Glauber dynamics of a lattice gas on the Shastry–Sutherland lattice

Every site of the Shastry–Sutherland lattice (each site has 4 axial bonds and 1 diagonal bond) has a particle (●) or none (○). A configuration's weight has a factor 3/2 per axial bond with both ends occupied, 0 per diagonal bond with both ends occupied and 2/3 per particle. At rate 1 each site is redrawn given the rest. Bound the generator's least nonzero decay rate Δ, for all large periodic systems whose sides are multiples of 6 cells.

All bounds and ranges are rounded outwards (lower limits down, upper ones up). The percentage width comes from the printed bounds.

Dobrushin's bound. A one-site difference between two coupled copies heals at rate 1. It spreads to a neighbour no faster than its influence, the total variation by which it changes that neighbour's law. So Δ ≥ 1 − Σ influence. Throughout, outside neighbours are treated as independent, even if shared or adjacent, which only adds cases. A site's law, as one neighbour (the partner) changes, with one row for each value of its odds:
other neighbours | odds ●:○ without the partner | P(●) if the partner is ●, ○ | influence
axial bond:
axial ●●●, diagonal ● | 0:1 | 0, 0 | 0
axial ●●●, diagonal ○ | 9:4 | 27/35, 9/13 | 36/455
axial ●●○, diagonal ○ | 3:2 | 9/13, 3/5 | 6/65
axial ●○○, diagonal ○ | 1:1 | 3/5, 1/2 | 1/10
axial ○○○, diagonal ○ | 2:3 | 1/2, 2/5 | 1/10
diagonal bond:
axial ●●●● | 27:8 | 0, 27/35 | 27/35
axial ●●●○ | 9:4 | 0, 9/13 | 9/13
axial ●●○○ | 3:2 | 0, 3/5 | 3/5
axial ●○○○ | 1:1 | 0, 1/2 | 1/2
axial ○○○○ | 2:3 | 0, 2/5 | 2/5
Here 1 − (4·0.1 + 1·27/35) is −6/35, so it fails.

Pairs. Minus the generator is a sum H of projectors hₓ = 1 − (conditional average over site x), which commute unless adjacent, so H² ≥ H + Σ{h,h′} over bonds. Also {h,h′} ≥ −c(h + h′), with c the two sites' maximal correlation given the rest. The largest distinct values:
bond | their odds without each other | joint weights | c²
axial | 1:1, 1:1 | [[3,2], [2,2]] | 2²/(5·4·5·4) = 1/100
diagonal | 27:8, 27:8 | [[0,27], [27,8]] | 729²/(27·35·27·35) = 729/1225
So the largest c on each bond equals the largest influence, and this gains nothing on Dobrushin.

The coefficient of h may depend on the other sites, which h leaves alone. An exact check shows {h,h′} + ah + a′h′ ≥ 0 with these a, listed by the site's odds without its partner, for partner ●, ○ (a dash where h vanishes):
axial bond: 9:4 → 0.869, 0.001; 3:2 → 0.09, 0.097; 1:1 → 0.084, 0.129; 2:3 → 0.077, 0.141
diagonal bond: 27:8 → –, 0.966; 9:4 → –, 0.693; 3:2 → –, 0.601; 1:1 → –, 0.501; 2:3 → –, 0.401
Over its bonds, a site's a add up to 0.001 + 3·0.09 + 0.693 = 0.964 amid axial ●●●○, diagonal ○; 2·0.097 + 2·0.084 + 0.601 = 0.963 amid axial ●●○○, diagonal ○; 3·0.129 + 0.077 + 0.501 = 0.965 amid axial ●○○○, diagonal ○; 4·0.141 + 0.401 = 0.965 amid axial ○○○○, diagonal ○. Leaving out cases in which two neighbours exclude each other, the largest possible sum is 0.965, so Δ ≥ 0.035.

Clusters. A semidefinite program shares the products in H² among the bonds and the connected sets of k sites, so that each set's Σb{h,h′} + Σah is ≥ 0 for every boundary. Then Δ ≥ 1 − Σa, summed over the sets that contain a site, amid neighbours that do not exclude each other.
k | shapes | boundary cases | Δ ≥ (each a constant) | Δ ≥ (each a depends on the neighbours) | unknowns in the latter | seconds
2 | 2 | 29 | fails (≈ −0.17) | 0.0388 | 13 | 0.02
3 | 3 | 228 | 0.212 | 0.354 | 72 | 0.2
4 | 9 | 1606 | 0.239 | 0.380 | 237 | 7
Without the positive products of non-neighbours, k = 4 gives 0.361.

Upper bound. Δ ≤ ⟨H²⟩/⟨H⟩ for any test function. Take Σεₓuₓ, with u = 1, 0 on ●, ○ and ε having phases in multiples of π/3 whose differences have mean cosine 0 on axial bonds and −1 on diagonal bonds (averaging over the pattern's symmetric images gives every such bond that mean). With dₓ = hₓuₓ, the ratio is 1 + 2Σ_bonds Re(ε*ε′)⟨dd′⟩/Σ_sites |ε|²⟨d²⟩. Each average lies between its extremes over all boundary conditions of a surrounding patch:
patch | ⟨d²⟩ | ⟨dd′⟩ axial | ⟨dd′⟩ diagonal | Δ ≤
9 sites (0.03 s) | 0.116 to 0.185 | −0.0132 to −0.0057 | 0.0769 to 0.0871 | 0.585
14 sites (0.05 s) | 0.131 to 0.176 | −0.0127 to −0.0063 | 0.0769 to 0.0867 | 0.564
20 sites (0.8 s) | 0.153 to 0.163 | −0.0113 to −0.0077 | 0.0825 to 0.0845 | 0.494
Per cell, the last is 1 + (−4·0.0825)/(4·0.163). So 0.380 ≤ Δ ≤ 0.494, a width of 23% of the upper bound.